How a Zeeman field on H polarizes the rest of HPO

HPO lies in the yz plane, with z pointing from P to O and H on the +y side. It has P–H = 1.48 Å, P–O = 1.50 Å and ∠HPO = 105°. Ĥ is the Coulomb Hamiltonian of 12 electrons (12 more are frozen) in 9 orbitals: 6a′² 7a′² 8a′² 9a′² 2a″² 10a′² of Hartree–Fock (RHF) in cc-pVDZ, and the 3 virtual combinations closest to the STO-3G space. Its rounded integrals define a finite-basis problem, not the continuum one. Energies are in Eh, with totals counted from E(RHF) = −416.140 Eh. The Fock levels are 6a′ −1.333 (77% on O), 7a′ −0.779 (55% on P), 8a′ −0.597 (58% on O), 9a′ −0.540 (69% on O), 2a″ −0.497 (70% on O), 10a′ −0.392 (45% on P), 3a″ 0.122 (70% on P), 11a′ 0.391 (57% on P) and 12a′ 0.513 (66% on P). Percentages are uncertified weights of orbitals on atoms and, below, of vectors in excitations i → a of the RHF determinant (only the largest are listed).

ψ is the lowest of 1316 ¹A′ states (in Cs), with energy E₀. Let O_b be the valence spin S_z on atom b, in Löwdin-orthogonalized projections of the valence STO-3G functions. Adding −εO_a to Ĥ, where a is H, changes ⟨O_b⟩ by εR_b to first order. Bound R_b, first when b is O. Bounds are rounded outwards. Widths are taken from the printed bounds; other table entries, intermediate steps and diagnostics use unrounded values.

As an exception, the self-response's ratio to the uncoupled one comes from the printed numbers. Its range is rounded outwards.

R_b = 2⟨f|K⁻¹|g⟩, where K = Ĥ − E₀, and f and g are O_aψ and O_bψ, both triplets. An untimed diagonalization, then verified, supplies ψ and the gap in K ⪰ Δ for each symmetry in which f has a part:
symmetry | states | lowest state | Δ | f consists of | ‖f‖ | ‖g‖ | ⟨f, g⟩
³A′ | 1680 | 96% 2a″ → 3a″ | 0.205 | 38% 10a′ → 11a′ and 25% 7a′ → 11a′ | 0.3808 | 0.5486 | −0.0101

For any x and y, with residuals r = f − Kx and s = g − Ky, J = ⟨f, y⟩ + ⟨x, s⟩ is off by ⟨r|K⁻¹|s⟩. As ‖2K⁻¹ − 1/Δ‖ ≤ 1/Δ, R_b lies in 2J + (⟨r, s⟩ ± ‖r‖‖s‖)/Δ (Barnsley–Robinson). With x = y = 0 this is (−0.01008 ± 0.3808×0.5486)/0.205 ≈ [−1.07, 0.97]. Taking x = f/ω, with f's mean excitation energy ω = 0.464, and y likewise, gives −0.0659 + (0.001451 ± 0.1163×0.4461)/0.205 ≈ [−0.32, 0.20]. Later rows make J stationary in larger spaces: the span of O_cψ over all atoms c, or excitations of the determinant. Widths are relative to the uncertified R_b = −0.0579.
x and y | dimension | ms | 2J | centre shift | ± | R_b | relative width | R_a
x = y = 0 | 0 | 7 | 0 | −0.049 | 1.019 | [−1.07, 0.97] | 3520% | [0.00, 1.42]
x ∝ f, y ∝ g | 1 | 12 | −0.066 | 0.007 | 0.253 | [−0.32, 0.20] | 898% | [0.62, 0.76]
span of all O_cψ | 2 | 12 | −0.066 | −0.013 | 0.252 | [−0.34, 0.18] | 898% | [0.62, 0.76]
singles | 11 | 24 | −0.04 | −0.068 | 0.918 | [−1.03, 0.82] | 3200% | [0.52, 1.63]
up to doubles | 107 | 24 | −0.055 | −0.017 | 0.765 | [−0.84, 0.70] | 2660% | [0.54, 1.59]
up to triples | 502 | 30 | −0.056 | −0.015 | 0.079 | [−0.15, 0.01] | 276% | [0.66, 0.78]
up to quadruples | 1147 | 69 | −0.0579 | 0.0001 | 0.0202 | [−0.079, −0.037] | 73% | [0.668, 0.705]
up to quintuples | 1590 | 130 | −0.057849 | −0.000147 | 0.000278 | [−0.05828, −0.05771] | 0.98% | [0.6704, 0.6724]

2J is no bound off the diagonal: it is too high in the row 'singles' and too low in 'x ∝ f, y ∝ g'. The 2 vectors made from the correlated ψ give an interval 3.0 times narrower than the 107 excitations of the determinant.

For all atoms, beside the uncertified sum over uncoupled RHF orbitals:
b | bonds from H | ⟨f, g⟩ | uncoupled | x ∝ f, y ∝ g | span of all O_cψ | up to quintuples | first of all the trial spaces to fix the sign
H | 0 | 0.1450 | 0.257 | [0.62, 0.76] | [0.62, 0.76] | [0.6704, 0.6724] | x ∝ f, y ∝ g
P | 1 | −0.1350 | −0.228 | [−0.89, −0.36] | [−0.87, −0.35] | [−0.6143, −0.6125] | x ∝ f, y ∝ g
O | 2 | −0.0101 | −0.029 | [−0.32, 0.20] | [−0.34, 0.18] | [−0.05828, −0.05771] | up to quadruples

Alternation of the sign with the number of bonds provably fails at O. By the best bounds on R_a, the self-response is 2.60 to 2.62 times the uncoupled one.